Order of two Bloch levels at Γ in an orthorhombic lattice with space group Pnnm

A particle in the infinite continuum has H = −∇² + V, with

V = C₁ + 0.6 C₂ + C₃
C₁ = cos x cos y
C₂ = cos y cos z
C₃ = sin x sin y cos z

The coordinates are the phases bᵢ·r of the cell's reciprocal basis, so ∇² = ∂x² + 0.75∂y² + 1.25∂z², with energies in units of ħ²b₁²/2m. Reciprocal vectors G = (h, j, l) have integer entries, and |G|² = h² + 0.75j² + 1.25l².

At Bloch vector k = (0, 0, 0), sector A is odd under (x, y, z) → (−x + π, y + π, z + π), (x + π, −y + π, z + π) and (−x + π, y + π, −z + π). Sector B is even under (x + π, −y + π, z + π) and (x, y, −z), and odd under (−x + π, y + π, z + π). Bound their lowest levels, E_A and E_B, and Δ = E_B − E_A.

Bounds and percentage ranges are rounded outwards (lower limits down, upper ones up). Percentages and bounds on Δ come from the printed numbers.

Term by term V ≥ −(1×1 + 0.6×1 + 1×1) = −2.6, and subdividing the cell proves V ≥ v = −1.61.

Sector A has symmetrized waves of kinetic energy 0.75, 1, 1.25, …, of which nine are needed.

function | kinetic energy t | mean square
f₁ = cos y | 0.75 | 1/2
f₂ = cos x | 1 | 1/2
f₃ = cos z | 1.25 | 1/2
f₄ = cos x cos y cos z | 3 | 1/8
f₅ = cos x cos 2y | 4 | 1/4
f₆ = cos 2y cos z | 4.25 | 1/4
f₇ = cos 2x cos y | 4.75 | 1/4
f₈ = sin x sin 2y cos z | 5.25 | 1/8
f₉ = sin 2x sin y cos z | 6 | 1/8

C₁f₁ = (1/2) f₂ + (1/2) f₅
C₂f₁ = (1/2) f₃ + (1/2) f₆
C₃f₁ = (1/2) f₈
Vf₁ = 0.5 f₂ + 0.3 f₃ + 0.5 f₅ + 0.3 f₆ + 0.5 f₈
C₁f₂ = (1/2) f₁ + (1/2) f₇
C₂f₂ = f₄
C₃f₂ = (1/2) f₉
Vf₂ = 0.5 f₁ + 0.6 f₄ + 0.5 f₇ + 0.5 f₉

So f₁ has energy θ = 0.75, and squared couplings (after normalization) w₂ = 0.5² = 0.25, w₃ = 0.3² = 0.09, w₅ = 0.5²/2 = 0.125, w₆ = 0.3²/2 = 0.045 and w₈ = 0.5²/4 = 0.0625. Orthogonal to f₁ and f₂, H ≥ t + v ≥ 1.25 − 1.61 = −0.36. So E = −0.46 is a lower bound if the Schur complement of H − E on f₁ and f₂ is nonnegative. Each other function lowers that by at most the product of its couplings over t + v − E, which leaves 1/2 × [[a, b], [b, c]], with
a = 1.21 − 0.09/0.1 − 0.125/2.85 − 0.045/3.1 − 0.0625/4.1 ≥ 0.236
c = 1.46 − 0.09/1.85 − 0.125/3.6 − 0.0625/4.85 ≥ 1.363
b = 0.5
As a > 0 and ac ≥ b², E_A ≥ −0.46. From above, f₁ + u f₂ has energy (0.75 + u + u²)/(1 + u²), and u = −0.78 gives E_A ≤ 0.36.

Sector B starts at t = 0.75, 1.75, 2.25, …, of which eleven are needed.

function | t | mean square
g₁ = sin y | 0.75 | 1/2
g₂ = sin x cos y | 1.75 | 1/4
g₃ = sin x cos z | 2.25 | 1/4
g₄ = cos x sin 2y | 4 | 1/4
g₅ = sin 2y cos z | 4.25 | 1/4
g₆ = cos 2x sin y | 4.75 | 1/4
g₇ = sin x cos 2y cos z | 5.25 | 1/8
g₈ = sin y cos 2z | 5.75 | 1/4
g₉ = sin 2x cos y cos z | 6 | 1/8
g₁₀ = sin x cos y cos 2z | 6.75 | 1/8
g₁₁ = cos 2x sin y cos 2z | 9.75 | 1/8

C₁g₁ = (1/2) g₄
C₂g₁ = (1/2) g₅
C₃g₁ = (1/2) g₃ − (1/2) g₇
Vg₁ = 0.5 g₃ + 0.5 g₄ + 0.3 g₅ − 0.5 g₇
C₁g₃ = (1/2) g₉
C₂g₃ = (1/2) g₂ + (1/2) g₁₀
C₃g₃ = (1/4) g₁ − (1/4) g₆ + (1/4) g₈ − (1/4) g₁₁
Vg₃ = 0.25 g₁ + 0.3 g₂ − 0.25 g₆ + 0.25 g₈ + 0.5 g₉ + 0.3 g₁₀ − 0.25 g₁₁

Here θ = 0.75, and w₃ = 0.5²/2 = 0.125, w₄ = 0.5²/2 = 0.125, w₅ = 0.3²/2 = 0.045 and w₇ = 0.5²/4 = 0.0625. Keeping g₁ and g₃, with E = 0.091 below 1.75 − 1.61:
a = 0.659 − 0.125/2.299 − 0.045/2.549 − 0.0625/3.549 ≥ 0.5693
c = 1.0795 − 0.045/0.049 − 0.03125/3.049 − 0.03125/4.049 − 0.0625/4.299 − 0.0225/5.049 − 0.015625/8.049 ≥ 0.1222
b = 0.25
As a > 0 and ac ≥ b², E_B ≥ 0.091. From above, g₁ + u g₃ has energy (0.75 + 0.5 u + 1.125 u²)/(1 + 0.5 u²), and u = −0.32 gives E_B ≤ 0.671.

So far −0.269 ≤ Δ ≤ 1.131, which leaves the order open. Now let P project on a sector's n functions of least kinetic energy, listed above or not. Ritz's upper bound ignores the rest. Schur's lower bound keeps the couplings to them, but lowers V to −1.61 among them. Aronszajn's lowers W = V + 1.61 ≥ 0 to WP(PWP)⁻¹PW, and also bounds the second level, which Temple's inequality needs.

sector | n | Ritz (upper) | Schur | Aronszajn | Temple | (upper − best lower)/splitting | time
A | 1 | 0.75 | −0.81 | −0.64 | no bound | 347% | 3 ms
A | 3 | 0.30 | −0.03 | 0.06 | no bound | 60% | 2 ms
A | 7 | 0.226 | 0.190 | 0.192 | 0.065 | 8.5% | 3 ms
A | 16 | 0.2018 | 0.2006 | 0.2007 | 0.1918 | 0.27% | 3 ms
A | 36 | 0.2008615 | 0.2008528 | 0.2008529 | 0.2007063 | 0.0021% | 4 ms
A | 81 | 0.20085361 | 0.20085358 | 0.20085358 | 0.20085312 | 7.5×10⁻⁶% | 10 ms
B | 1 | 0.75 | 0.13 | 0.13 | no bound | 155% | 3 ms
B | 3 | 0.67 | 0.55 | 0.56 | 0.33 | 27% | 3 ms
B | 7 | 0.617 | 0.593 | 0.594 | 0.530 | 5.7% | 4 ms
B | 16 | 0.60232 | 0.60142 | 0.60144 | 0.59486 | 0.22% | 4 ms
B | 36 | 0.6015794 | 0.6015733 | 0.6015734 | 0.6014867 | 0.0015% | 6 ms

Hence 0.40071979 ≤ Δ ≤ 0.40072582, and A is lower. Among all the levels at this k (uncertified), E_A is band 2 and E_B is band 3.

First-order perturbation theory gives Δ = 0, missing the splitting. Second order gives 0.75 − 0.25/0.25 − 0.09/0.5 − 0.125/3.25 − 0.045/3.5 − 0.0625/4.5 ≈ −0.495208 for A, which is provably too low, by about 174% of |Δ|. For B it gives 0.75 − 0.125/1.5 − 0.125/3.25 − 0.045/3.5 − 0.0625/4.5 ≈ 0.601459, which is provably too low, by 0.028% to 0.031% of |Δ|.

Against E_B ≈ 0.60157, at n = 7 the Ritz value, 0.61700, is 0.01543 too high and the Schur bound, 0.59384, is 0.00773 too low. The omitted part of the state has mean kinetic energy 5.5 and mean potential −0.03 (uncertified), where the bound assumes −1.61. Giving every omitted function the least of their kinetic energies, 4.75, makes the Schur bound 0.58617, which multiplies its error by 2.0. Using the floor −2.6 instead makes the Schur bound 0.58354, which multiplies its error by 2.3.